Three strictly correlated electrons in a nanocrystal of 12 cubes

In continuous space, the density ρ is constant on unit cubes, listed with their lowest corners: A (0,0,0) 0.1, B (2,1,0) 0.3, C (1,0,1) 0.2, D (1,1,1) 0.2, E (2,1,1) 0.4, F (3,1,1) 0.4, G (4,1,1) 0.2, H (5,1,1) 0.1, J (3,0,2) 0.3, K (2,1,2) 0.3, L (3,1,2) 0.3, M (4,1,2) 0.2. Pairs at distance d repel with w = 1/d. V is the least mean repulsion of any plan, a joint distribution of the 3 positions with density ρ.

Bounds on V are rounded outwards (lower ones down, upper ones up). Gaps come from the printed numbers.

With ∫rρ = (9, 3.9, 5.2) and ∫r²ρ = 47.2000, the mean d² of a pair is at most (47.2000 − 123.25/3) ≈ 6.1167, which would need a fixed centre of mass. As w is falling and convex in d², V ≥ 1.213.

A plan on cell centres becomes a continuous one, with the same distances, when all particles slide together across their cells. This one gives V ≤ 1.570:
probability | cells | d² | repulsion, rounded
0.1 | AEL | 6, 14, 2 | 0.408 + 0.267 + 0.707 = 1.382
0.1 | BFK | 2, 4, 2 | 0.707 + 0.500 + 0.707 = 1.914
0.1 | BGK | 5, 4, 5 | 0.447 + 0.500 + 0.447 = 1.394
0.1 | BKM | 4, 8, 4 | 0.500 + 0.354 + 0.500 = 1.354
0.1 | CEL | 2, 6, 2 | 0.707 + 0.408 + 0.707 = 1.822
0.1 | CFM | 5, 11, 2 | 0.447 + 0.302 + 0.707 = 1.456
0.2 | DFJ | 4, 6, 2 | 0.500 + 0.408 + 0.707 = 1.615
0.1 | EGJ | 4, 3, 3 | 0.500 + 0.577 + 0.577 = 1.654
0.1 | EHL | 9, 2, 5 | 0.333 + 0.707 + 0.447 = 1.487

For a lower bound, take any plan and round each coordinate up or down at random, independently and without bias, to a mesh of spacing h. That adds a variance of h²/6 on average, so if w″ ≤ κ the repulsion rises by at most κh²/6 for each pair and axis, or 3κh²/2 in all. Lowering 1/d to (3c² − d²)/(2c³) for d < c makes κ = 2/c³. Whatever the plan, each cell's weight goes equally to its corners, giving node occupations m. So for any potential u on the nodes, the rounded plan costs at least the mesh bound, Σmu + min(repulsion − Σu), minimized over all their configurations. For h = 1 and c = 2.4, with an optimal u rounded:
y = 0, z = 0, x = 0, 1: m = 0.0125, 0.0125; u = 0, 0.112
y = 1, z = 0, x = 0, 1, 2, 3: m = 0.0125, 0.0125, 0.0375, 0.0375; u = 0.035, 0.16, 0.315, 0.37
y = 2, z = 0, x = 2, 3: m = 0.0375, 0.0375; u = 0.289, 0.361
y = 0, z = 1, x = 0, 1, 2: m = 0.0125, 0.0375, 0.025; u = 0.059, 0.191, 0.362
y = 1, z = 1, x = 0, 1, 2, 3, 4, 5, 6: m = 0.0125, 0.0625, 0.1375, 0.1375, 0.075, 0.0375, 0.0125; u = 0.091, 0.281, 0.499, 0.606, 0.513, 0.294, 0.108
y = 2, z = 1, x = 1, 2, 3, 4, 5, 6: m = 0.025, 0.1125, 0.1375, 0.075, 0.0375, 0.0125; u = 0.258, 0.469, 0.564, 0.482, 0.279, 0.085
y = 0, z = 2, x = 1, 2, 3, 4: m = 0.025, 0.025, 0.0375, 0.0375; u = 0.226, 0.397, 0.476, 0.428
y = 1, z = 2, x = 1, 2, 3, 4, 5, 6: m = 0.05, 0.1375, 0.2125, 0.175, 0.0625, 0.0125; u = 0.318, 0.538, 0.666, 0.564, 0.345, 0.14
y = 2, z = 2, x = 1, 2, 3, 4, 5, 6: m = 0.025, 0.1125, 0.175, 0.1375, 0.0625, 0.0125; u = 0.296, 0.512, 0.621, 0.536, 0.322, 0.114
y = 0, z = 3, x = 3, 4: m = 0.0375, 0.0375; u = 0.37, 0.326
y = 1, z = 3, x = 2, 3, 4, 5: m = 0.0375, 0.1125, 0.1, 0.025; u = 0.413, 0.504, 0.44, 0.243
y = 2, z = 3, x = 2, 3, 4, 5: m = 0.0375, 0.075, 0.0625, 0.025; u = 0.383, 0.47, 0.414, 0.232
Rounded down, Σmu is 1.3782 and the minimum is −0.1896, with particles at (3, 2, 1), (4, 0, 2) and (2, 2, 2).

Finer meshes, with upper bounds from sliding plans across cells of side h (the best of which stands for V in gap/V), give
h | nodes | c | mesh bound | 3κh²/2, rounded up | V ≥ | V ≤ | gap/V | time
1 | 50 | 2.4 | 1.188 | 0.218 | 0.970 | 1.570 | 42% | 0.05 s
1/2 | 219 | 2.1 | 1.297 | 0.081 | 1.216 | 1.417 | 14% | 1 s

Averages over the finest plan (uncertified):
one electron in | the others' centre | nearest neighbour
A, around (0.5, 0.5, 0.5) | (3.3, 1.5, 2.0) | 2.7
B, around (2.5, 1.5, 0.5) | (3.3, 1.3, 2.2) | 1.9
C, around (1.5, 0.5, 1.5) | (3.5, 1.5, 1.9) | 2.1
D, around (1.5, 1.5, 1.5) | (3.7, 1.3, 2.0) | 2.0
E, around (2.5, 1.5, 1.5) | (3.3, 1.1, 1.8) | 1.7
F, around (3.5, 1.5, 1.5) | (2.6, 1.2, 1.9) | 1.7
G, around (4.5, 1.5, 1.5) | (2.6, 1.3, 1.9) | 2.0
H, around (5.5, 1.5, 1.5) | (2.7, 1.5, 1.7) | 2.5
J, around (3.5, 0.5, 2.5) | (2.8, 1.6, 1.4) | 1.8
K, around (2.5, 1.5, 2.5) | (3.3, 1.4, 1.3) | 1.8
L, around (3.5, 1.5, 2.5) | (2.7, 1.2, 1.3) | 1.7
M, around (4.5, 1.5, 2.5) | (2.3, 1.3, 1.4) | 2.0